N–H stretches of propionamide with 3 quanta

In propionamide (SMILES CCC(N)=O), with the dihedral O–C–C–C near 0°, take 2 N–H bonds that share their N atom, namely those of the NH₂ group, and no other motion. With Δrᵢ a bond's extension and Morse parameters a = (2.13, 2.12) Å⁻¹, let xᵢ = aᵢΔrᵢ ∈ ℝ, pᵢ = −i∂/∂xᵢ and yᵢ = 1 − exp(−xᵢ). Masses, angles and B3LYP/def2-SVP force constants, rounded, give in cm⁻¹

H = 81.3p₁² + 80.6p₂² − 5.27p₁p₂ + 41500y₁² + 41600y₂² − 560y₁y₂.

With eigenvalues E₀ ≤ E₁ ≤ … counted by multiplicity, enclose the cluster E₆ to E₉, in which the bonds share 3 quanta. All claims are about this model, not about experiment.

Bounds, including derived ones and the highest Ritz value, are rounded outwards (lower ones down, upper ones up), and the fraction paid for each cross term is rounded up. Percentages come from the printed numbers.

Uncoupled, the Morse levels are 3673.663(v + ½) − 81.3(v + ½)² for bond 1 and 3662.218(v + ½) − 80.6(v + ½)² for bond 2. In products of those states the cluster's diagonal energies are 13670.9 for |30⟩; 13983.9 for |21⟩; 13975.3 for |12⟩; 13645.0 for |03⟩. Moving one quantum gives elements such as ⟨30|H|21⟩ = −108.2, ⟨21|H|12⟩ = −125.3 and ⟨12|H|03⟩ = −108.3; for harmonic bonds 1 and 2 with a single quantum it would be −2.635·22.66 − 280/22.66 = −72.1, where 22.66 is the geometric mean of √(41500/81.3) and √(41600/80.6). The eigenvalues of this block are the usual local-mode estimate, and are not bounds.

To count levels, pay for each cross term out of its two squares (2|ab| ≤ a² + b²). That leaves 0.967 of the pᵢ² terms and 0.993 of the yᵢ² terms, so H is at least a sum of Morse oscillators with levels 3599.873(v + ½) − 78.6171(v + ½)² for bond 1 and 3588.658(v + ½) − 77.9402(v + ½)² for bond 2. It gives E₆ ≥ 13385.8, which is 215 too low. But it has just 10 states with at most 3 quanta, and the lowest of the others, |04⟩, proves E₁₀ ≥ 16350.9.

That is 2223 above the highest Ritz value in those 10 products, 14128.34, so Temple's inequality, with that Ritz vector's variance, gives E₉ ≥ 14123.24. For the other levels it would divide by spacings inside the cluster. Lehmann's method needs only the outer gap: if (H − λ)(H − 16350.9) is negative on a j-dimensional space, then E_(10−j) > λ. The table gives the distance between Lehmann's and Ritz's bounds before rounding (but with their floating-point margins), for three levels and for the widest in the cluster, which is also given relative to the cluster's spread of 525.

quanta in the basis | functions | E₀ | E₆ | E₉ | widest | widest/spread | time
≤ 3 | 10 | 0.0012 | 3.2 | 5.1 | 6.1 | 1.2% | 20 ms
≤ 5 | 21 | 1.2×10⁻⁵ | 0.64 | 0.25 | 0.74 | 0.14% | 20 ms
≤ 7 | 36 | 4.5×10⁻⁷ | 0.016 | 0.0057 | 0.016 | 0.0030% | 30 ms
≤ 9 | 55 | 2.0×10⁻⁷ | 0.00053 | 0.00022 | 0.00053 | 0.00010% | 40 ms

The best enclosures are 3626.89428 ≤ E₀ ≤ 3626.89429 and the following. The last column is the Ritz state's weight on products with all quanta in one bond, uncertified.

level | enclosure | block's eigenvalue | which is | weight
E₆ | [13600.8419, 13600.8425] | 13601.88 | too high | 0.85
E₇ | [13638.3387, 13638.3393] | 13639.64 | too high | 0.93
E₈ | [13904.0775, 13904.0781] | 13905.97 | too high | 0.17
E₉ | [14126.2287, 14126.2290] | 14127.67 | too high | 0.05

The same calculation encloses the lower clusters. The lowest 2 levels of a cluster span [135.00, 135.01] with 1 quantum, [78.987, 78.988] with 2 and [37.496, 37.498] with 3. So for these N–H bonds the span provably shrinks from 1 to 3 quanta.

Gaps and ratios use the printed bounds unless stated. Intermediate decimals and uncertified values are each rounded from full precision.